H at 2.5 bohr from a dielectric: a lower bound from the local energy, built term by term

An electron is kept in z > 0 by a hard wall, and is at distance b from a nucleus B of charge 1, fixed on the z axis at z = 2.5. Its distance from B's mirror image A is a. The medium behind the wall gives each charge an image of −0.5 times that charge. E is the ground-state energy. In atomic units, without the constant Coulomb energy between A and B,
  H = −∇²/2 + V, with V = 1/(2a) − 1/b − 1/(8z).
A large variational calculation gives E ≈ −0.440939 (computed), and the continuum starts at −0.0078125. The task is to prove a lower bound without a basis set.

Use the prolate spheroidal coordinates λ = (a + b)/5 and μ = (a − b)/5, and let p = λ² − μ², so that λ ≥ 1, 0 ≤ μ ≤ 1 and V = −1/(20λμ) − λ/(5p) − 3μ/(5p). The lowest state is unique and has no nodes, so it is a function of λ and μ. With Δ = ∇²,
  |∇λ|² = 4(λ² − 1)/(25p), |∇μ|² = 4(1 − μ²)/(25p), ∇λ·∇μ = 0, Δλ = 8λ/(25p), Δμ = −8μ/(25p).

The local energy of φ = exp(−S) is
  W = Hφ/φ = V + ΔS/2 − |∇S|²/2.
For any state ψ of this form, integration by parts gives ⟨ψ|H − W|ψ⟩ = ∫|∇ψ − ψ∇φ/φ|²/2 ≥ 0, so E ≥ inf W (Barta's inequality). Here S must be finite inside the region. It may have cusps, but no kink across a surface, which would add a delta function to W. W is concave in the coefficients of S, so optimizing them is a convex problem with one constraint for each configuration, and only a few constraints are active. Adding a multiple of f to S changes W at the rate Δf/2 − ∇S·∇f. It can raise the best bound by at most its coefficient times the sum of these rates, weighted by the active constraints' Lagrange multipliers. Limits are for ε → 0⁺. Where W diverges, the constraint is that its leading coefficient is not negative, and the rates are those of that coefficient. The rates use the printed coefficients. Multipliers and optimized values are only computed. The multipliers add up to 1, apart from those where W diverges, and negligible ones are left out. “Proved” means that W ≥ the bound, with its denominators cleared, was verified rigorously for all configurations by Bernstein subdivision. Proved bounds are rounded down, and the gaps and their percentages come from the bounds and E as printed.

Start with S = αλ + βμ + γ ln(λμ), for which
  W = −2γ(λ² − 1)/(25λ²p) − 2γ(1 − μ²)/(25μ²p) − 1/(20λμ) + (4α − 5)λ/(25p) − (4β + 15)μ/(25p) − 2(γ/λ + α)²(λ² − 1)/(25p) − 2(1 − μ²)(γ/μ + β)²/(25p).
With γ = −0.15, β = −2.44 and α = 2.57, E ≥ −0.59 is proved, which leaves a gap of 0.15 to the computed E.
At the optimum, the active constraints are:
  (1) λ = 1/ε + 1, μ = 0.41ε (far away): W → −2α²/25 − 800γ²/1681 − 800γ/1681 − 5/41, multiplier 0.61
  (2) λ = 1, μ = 0.2 (between A and B, 2.0 from B): W = −2β²/25 − 4βγ/5 − 2γ² + α/6 − β/30 − 2γ − 7/12, multiplier 0.39
  (3) λ = 1 + ε, μ = 1 (at B): εW → 2α/25 − 2β/25 − 2/5, multiplier 2.3
Constraint (2) lies on λ = 1, where
  W = −2γ/(25μ²) − 1/(20μ) + (4α − 5)/(25(1 − μ²)) − (4β + 15)μ/(25(1 − μ²)) − 2(γ/μ + β)²/25.

Each new term comes from a scan of simple ones, with constants sized from the variational wave function. Every candidate in turn is added, with all the coefficients roughly optimized, and one is picked by how much of the gap it closes, with a penalty for a long Δf. The other candidates shown are sampled afterwards, favouring those that gain, but leaving out any that beat it or nearly tie. Pairs of the candidates shown are tried too, though some may be skipped. A pair is kept only if it looks clearly better than those tried that include the term picked and have no tiny coefficient. The search also tries dropping a term that it added earlier, or changing any constant in it. These tries are reported only when they are adopted.

Round 1. About 55 candidates are tried for a term δf, including these:
  f = ln(0.3 + λμ), Δf = 4(μ² − λ²)/(25p(0.3 + λμ)²).
  f = ln(2 − μ²), Δf = (8(3μ² − 1)/(2 − μ²) + 16(μ⁴ − μ²)/(2 − μ²)²)/(25p).
  f = ln(λ² + μ²), Δf = 8(2 + λ² + μ²)/(25(λ² + μ²)²).
  f = μ²/(0.5 + μ²), Δf = (8(1 − 3μ²)/(0.5 + μ²) + 8(7μ⁴ − 5μ²)/(0.5 + μ²)² + 32(μ⁴ − μ⁶)/(0.5 + μ²)³)/(25p).
  f = μ²/λ, Δf = 8(1/λ − μ²/λ³ − 3μ²/λ)/(25p).
  f = μ/λ, Δf = −8(μ/λ³ + μ/λ)/(25p).
  f = 1/λ, Δf = −8/(25λ³p).
With all the coefficients optimized again:
  f | rates at (1), (2), (3) | weighted sum | best δ | bound
  ln(0.3 + λμ) | −0.076, 0.70, 0 | 0.23 | 1.3 | −0.468
  ln(2 − μ²) | 0, −0.18, 0.16 | 0.30 | 0.15 | −0.557
  ln(λ² + μ²) | 0, 0.65, 0 | 0.25 | 0.10 | −0.564
  μ²/(0.5 + μ²) | 0, 0.52, −0.036 | 0.12 | 0.34 | −0.549
  μ²/λ | 0, 0.34, −0.24 | −0.42 | −0.47 | −0.506
  μ/λ | 0, 0.44, −0.16 | −0.20 | −0.39 | −0.527
  1/λ | 0, −0.17, −0.08 | −0.25 | −0.44 | −0.514
Keep ln(0.3 + λμ), so that S = αλ + βμ + γ ln(λμ) + δ ln(0.3 + λμ).
With δ = 1.3, γ = −0.7, β = −2.82 and α = 2.23, E ≥ −0.468 is proved, which leaves a gap of 0.027.
At the optimum, the active constraints are:
  (1) λ = 1.29, μ = 1 (on the axis, 0.73 from B): multiplier 0.49
  (2) λ = 1, μ = 0.53 (between A and B, 1.2 from B): multiplier 0.39
  (3) λ = 1/ε + 1, μ = 0.8ε (far away): W → −2α²/25 − γ²/8 − 2γδ/11 − 8δ²/121 − γ/8 − 8δ/121 − 1/16, multiplier 0.12
Constraint (1) lies on μ = 1, where
  W = −2γ/(25λ²) − 1/(20λ) − 2δ/(25(0.3 + λ)²) − (4β + 15)/(25(λ² − 1)) + (4α − 5)λ/(25(λ² − 1)) − 2(γ/λ + α + δ/(0.3 + λ))²/25.

Round 2. About 55 candidates are tried for a term ηf, including these:
  f = ln(1 + λ + μ), Δf = (8(λ − μ)/(1 + λ + μ) + 4(μ² − λ²)/(1 + λ + μ)²)/(25p).
  f = λμ⁴, Δf = 24λ(2μ² − 3μ⁴)/(25p).
  f = λμ, Δf = 0.
  f = ln(5 + λ + μ), Δf = (8(λ − μ)/(5 + λ + μ) + 4(μ² − λ²)/(5 + λ + μ)²)/(25p).
  f = μ⁶, Δf = 24(5μ⁴ − 7μ⁶)/(25p).
With all the coefficients optimized again:
  f | rates at (1), (2), (3) | weighted sum | best η | bound
  ln(1 + λ + μ) | −0.11, 0.19, 0 | 0.020 | 1.6 | −0.4497
  λμ⁴ | −1.3, 0.46, 0 | −0.46 | −0.015 | −0.4643
  λμ | −0.40, 0.41, −0.049 | −0.042 | −0.12 | −0.4644
  ln(5 + λ + μ) | −0.047, 0.077, 0 | 0.007 | 9.0 | −0.4507
  μ⁶ | −1.4, 0.26, 0 | −0.58 | −0.0069 | −0.4655
Keep ln(1 + λ + μ), so that S = αλ + βμ + γ ln(λμ) + δ ln(0.3 + λμ) + η ln(1 + λ + μ).
With η = 1.6, δ = 1.26, γ = −1, β = −3.037 and α = 1.97, E ≥ −0.4501 is proved, which leaves a gap of 0.0092.
At the optimum, the active constraints are:
  (1) λ = 1.587, μ = 0.77 (2.0 from B): multiplier 0.77
  (2) λ = 1, μ = 0.88 (between A and B, 0.30 from B): multiplier 0.17
  (3) λ = 1, μ = 0.47 (between A and B, 1.3 from B): multiplier 0.06
  (4) λ = 1, μ = ε (at the wall, between A and B, 2.5 from B): ε²W → −2γ²/25 − 2γ/25, multiplier 0.067

Round 3. About 45 candidates are tried for a term ζf, including these:
  f = λμ², Δf = 8(λ − 2λμ²)/(25p).
  f = λμ.
  f = μ²/λ², Δf = 8(1/λ² − 3μ²/λ⁴ − 2μ²/λ²)/(25p).
  f = μ⁶.
  f = μ⁵, Δf = 8(2μ³ − 3μ⁵)/(5p).
With all the coefficients optimized again:
  f | rates at (1), (2), (3), (4) | weighted sum | best ζ | bound
  λμ² | 0.0023, 0.33, 0.55, 0 | 0.091 | 0.032 | −0.4482
  λμ | −0.10, 0.41, 0.46, 0 | 0.020 | 0.20 | −0.4474
  μ²/λ² | 0.12, −1.3, 0.41, 0 | −0.10 | −0.023 | −0.4481
  μ⁶ | 0.21, 0.75, 0.17, 0 | 0.30 | 0.0020 | −0.4493
  μ⁵ | 0.19, 0.44, 0.26, 0 | 0.24 | 0.0030 | −0.4493
Keep λμ, so that S = αλ + βμ + γ ln(λμ) + δ ln(0.3 + λμ) + η ln(1 + λ + μ) + ζλμ.
With ζ = 0.2, η = 3, δ = 0.97, γ = −1, β = −3.49 and α = 1.518, E ≥ −0.4477 is proved, which leaves a gap of 0.0068.
At the optimum, the active constraints are:
  (1) λ = 1.424, μ = 0.91 (1.3 from B): multiplier 0.57
  (2) λ = 1.474, μ = 0.43 (2.6 from B): multiplier 0.21
  (3) λ = 1, μ = 0.86 (between A and B, 0.35 from B): multiplier 0.16
  (4) λ = 1, μ = 0.4 (between A and B, 1.5 from B): multiplier 0.06
  (5) λ = 1, μ = ε (at the wall, between A and B, 2.5 from B): ε²W → −2γ²/25 − 2γ/25, multiplier 0.095

Round 4. About 40 candidates are tried for a term κf, including these:
  f = 1/(3 + μ), Δf = (8μ/(3 + μ)² + 8(1 − μ²)/(3 + μ)³)/(25p).
  f = μ/λ.
  f = μ²/λ².
  f = ln(0.5 + λ), Δf = (8λ/(0.5 + λ) − 4(λ² − 1)/(0.5 + λ)²)/(25p).
  f = μ³, Δf = 24(μ − 2μ³)/(25p).
  f = 1/λ², Δf = 8(1/λ² − 3/λ⁴)/(25p).
  f = 1/(1.5 + μ), Δf = (8μ/(1.5 + μ)² + 8(1 − μ²)/(1.5 + μ)³)/(25p).
With all the coefficients optimized again:
  f | rates at (1), (2), (3), (4), (5) | weighted sum | best κ | bound
  1/(3 + μ) | 0.00452, −0.0119, 0.0107, −0.0330, 0 | −0.00019 | no gain (meaning under about 1% of what is left to gain)
  μ/λ | 0.064, 0.14, −0.65, 0.35, 0 | −0.017 | −0.030 | −0.4471
  μ²/λ² | 0.12, 0.12, −0.95, 0.44, 0 | −0.032 | −0.016 | −0.4471
  ln(0.5 + λ) | −0.094, −0.067, 0.41, 0.13, 0 | 0.0058 | 0.063 | −0.4473
  μ³ | −0.094, 0.17, 0.15, 0.40, 0 | 0.030 | no gain
  1/λ² | 0.20, 0.13, −1.2, −0.38, 0 | −0.074 | −0.015 | −0.4468
  1/(1.5 + μ) | 0.0125, −0.0337, 0.0333, −0.0954, 0 | −0.00035 | no gain
Keep 1/λ², so that S = αλ + βμ + γ ln(λμ) + δ ln(0.3 + λμ) + η ln(1 + λ + μ) + ζλμ + κ/λ².
With κ = −0.015, ζ = 0.14, η = 2.65, δ = 1.02, γ = −1, β = −3.346 and α = 1.628, E ≥ −0.447 is proved, which leaves a gap of 0.0061.
At the optimum, the active constraints are:
  (1) λ = 1.315, μ = 0.91 (1.0 from B): multiplier 0.61
  (2) λ = 1.49, μ = 0.45 (2.6 from B): multiplier 0.22
  (3) λ = 1, μ = 0.4 (between A and B, 1.5 from B): multiplier 0.12
  (4) λ = 1, μ = 0.92 (between A and B, 0.20 from B): multiplier 0.05
  (5) λ = 1, μ = ε (at the wall, between A and B, 2.5 from B): ε²W → −2γ²/25 − 2γ/25, multiplier 0.095

Round 5. About 30 candidates are tried for a term νf, including these:
  f = μ²/(0.5 + μ²).
  f = μ/λ.
  f = λ/(1 + λ), Δf = 8/(25(1 + λ)²(λ² − μ²)).
One more from the sample is left out, because its weighted sum of rates is unreliable.
With all the coefficients optimized again:
  f | rates at (1), (2), (3), (4), (5) | weighted sum | best ν | bound
  μ²/(0.5 + μ²) | −0.056, 0.12, 0.40, −0.35, 0 | 0.023 | 0.21 | −0.4440
  μ/λ | 0.032, 0.14, 0.35, −1.5, 0 | 0.017 | 0.17 | −0.4457
  λ/(1 + λ) | −0.026, −0.025, 0.048, 0.26, 0 | −0.0026 | −1.2 | −0.4446
Keep μ²/(0.5 + μ²), so that S = αλ + βμ + γ ln(λμ) + δ ln(0.3 + λμ) + η ln(1 + λ + μ) + ζλμ + κ/λ² + νμ²/(0.5 + μ²).
With ν = 0.2, κ = −0.05, ζ = 0.1, η = 2, δ = 0.84, γ = −0.977, β = −3.066 and α = 1.932, E ≥ −0.4442 is proved, which leaves a gap of 0.0033.
At the optimum, the active constraints are:
  (1) λ = 1.426, μ = 0.86 (1.4 from B): multiplier 0.61
  (2) λ = 1.07, μ = 0.88 (0.48 from B): multiplier 0.27
  (3) λ = 1.821, μ = 0.36 (3.7 from B): multiplier 0.06
  (4) λ = 1, μ = 0.25 (between A and B, 1.9 from B): multiplier 0.06

Round 6. About 25 candidates are tried for a term τf, including these:
  f = μ⁴, Δf = 16(3μ² − 5μ⁴)/(25p).
  f = μ/λ.
  f = μ²/(0.2 + μ²), Δf = 8(1 − 18μ² + 5μ⁴)/(5(1 + 5μ²)³(λ² − μ²)).
  f = 1/(2 + λ − μ), Δf = −16/(25(2 + λ − μ)³(λ − μ)).
Two more from the sample are left out, because their weighted sums of rates are unreliable.
With all the coefficients optimized again:
  f | rates at (1), (2), (3), (4) | weighted sum | best τ | bound
  μ⁴ | 0.082, 0.096, 0.057, 0.10 | 0.085 | 0.0083 | −0.4433
  μ/λ | 0.0788, −0.314, 0.0938, 0.603 | 0.0051 | 0.14 | −0.4433
  μ²/(0.2 + μ²) | −0.025, −0.093, 0.11, 0.96 | 0.024 | 0.10 | −0.4423
  1/(2 + λ − μ) | 0.0266, −0.0762, 0.0296, 0.0705 | 0.0017 | 0.33 | −0.4435
Keep μ²/(0.2 + μ²), so that S = αλ + βμ + γ ln(λμ) + δ ln(0.3 + λμ) + η ln(1 + λ + μ) + ζλμ + κ/λ² + νμ²/(0.5 + μ²) + τμ²/(0.2 + μ²).
With τ = 0.1, ν = 0.15, κ = −0.07, ζ = 0.14, η = 2.05, δ = 0.73, γ = −0.9978, β = −3.0251 and α = 1.9412, E ≥ −0.4424 is proved, which leaves a gap of 0.0015.

In all, S = 1.9412λ − 3.0251μ − 0.9978 ln(λμ) + 0.73 ln(0.3 + λμ) + 2.05 ln(1 + λ + μ) + 0.14λμ − 0.07/λ² + 0.15μ²/(0.5 + μ²) + 0.1μ²/(0.2 + μ²)
gives E ≥ −0.4424. The gap is 0.98% of the first one, and 0.34% of the binding energy. Optimized, all the terms give −0.44234, and leaving out one that was added earlier would give:
  without ln(0.3 + λμ): −0.4483
  without ln(1 + λ + μ): −0.4573
  without λμ: −0.4453
  without 1/λ²: −0.4473
  without μ²/(0.5 + μ²): −0.4448